Bound states of a waveguide link with two leads

· · · A → ·
· B C D · ·
· E F G H I
· J K · L ·
← M · · · ·

The lettered columns are 3, 4, 5, 3 and 5 wide, and the rows, from the top, 5, 5, 5, 4 and 5 high. Each arrow continues its row or column to infinity. With hard walls, bound the eigenvalues λₙ of −∇² below the continuum.

Bounds are rounded outwards (lower ones down, upper ones up). Gaps and binding energies come from the printed numbers.

The leads are 5 wide, so the continuum's edge is π²/25 = 0.3947842. Cutting off the leads and separating these pieces, with Neumann conditions on all sides that aren't entirely wall, can only lower any level that lies below the edge:

piece | size | hard on | levels/π²
ADG | 5×15 | bottom, top | 0 + (1/15)² = 1/225; 0 + (2/15)² = 4/225; too high: 0 + (1/5)² = 1/25
BCEFJK | 7×14 | left, top | (1/14)² + (1/28)² = 5/784; (1/14)² + (3/28)² = 13/784; (1/14)² + (5/28)² = 29/784; too high: (3/14)² + (1/28)² = 37/784
HI | 8×5 | right, top | (1/16)² + (1/10)² = 89/6400; too high: (3/16)² + (1/10)² = 289/6400
L | 3×4 | left, right, bottom | too high: (1/3)² + (1/8)² = 73/576
M | 3×5 | right, bottom | (1/6)² + (1/10)² = 17/450; too high: (1/6)² + (3/10)² = 53/450

With seven values below 1/25, at most seven levels lie there. Hard walls around BCDEFG (12×10, with 61/3600 and 17/450) prove at least two.

Cut each lead off. A hard wall at the cut raises the levels. A Robin wall with the coefficient κ = √(t − ε), where t is that lead's threshold, can only lower any level that lies below the energy ε. With ε at the edge, finite elements (Lehmann–Goerisch from below, Ritz from above) bracket the count:

lead kept, in widths | Robin levels ≥ | hard levels ≤ | count | time
0 | 0.1399, 0.2777, 0.3382, 0.3586, 0.4458 | 0.1407, 0.2881, 0.3526, 0.4221 | 3 to 4 | 0.4 s
1/2 | 0.1403, 0.2839, 0.3484, 0.3670, 0.4424 | 0.1404, 0.2854, 0.3513, 0.3937, 0.4538 | 4 | 0.4 s
3/2 | 0.1403, 0.2846, 0.3499, 0.3727, 0.4136 | 0.1404, 0.2847, 0.3504, 0.3781, 0.4457 | 4 | 0.5 s

Putting ε at each level gives the lower bounds below, and trial tails that decay at the rate κ give the upper ones. Binding is the edge minus the upper bound.

n | κ | lower | upper | binding/edge | gap/binding
1 | 0.5043 | 0.140377 | 0.140378 | 64.4% | 0.00039%
2 | 0.3318 | 0.284644 | 0.284649 | 27.9% | 0.0045%
3 | 0.2112 | 0.350135 | 0.350142 | 11.3% | 0.016%
4 | 0.1406 | 0.374975 | 0.374984 | 5.02% | 0.045%

So exactly four levels lie below the edge. The maps give the trial probabilities in percent (uncertified), with the sign of ψ, or ± where both signs matter.

n = 1, with under 1% in the leads:
 ·  ·  1  ·  ·
 3 22 16  ·  ·
 6 32 17 <1 <1
 1  2  · <1  ·
<1  ·  ·  ·  ·

n = 2, with 1% in the leads:
  ·   ·  +5   ·   ·
 −1  ±4 +26   ·   ·
−13 −22 +10  +2  <1
 −6 −10   ·  <1   ·
 <1   ·   ·   ·   ·

n = 3, with 2% in the leads:
  ·   ·  −6   ·   ·
 −7 −18  ±6   ·   ·
 ±2  ±6 +32 +14  +4
 +1  +2   ·  <1   ·
 <1   ·   ·   ·   ·

n = 4, with 26% in the leads:
  ·   · +33   ·   ·
 −3  −8  +8   ·   ·
 ±3  ±6  <1  <1  <1
 +5  +8   ·  <1   ·
 <1   ·   ·   ·   ·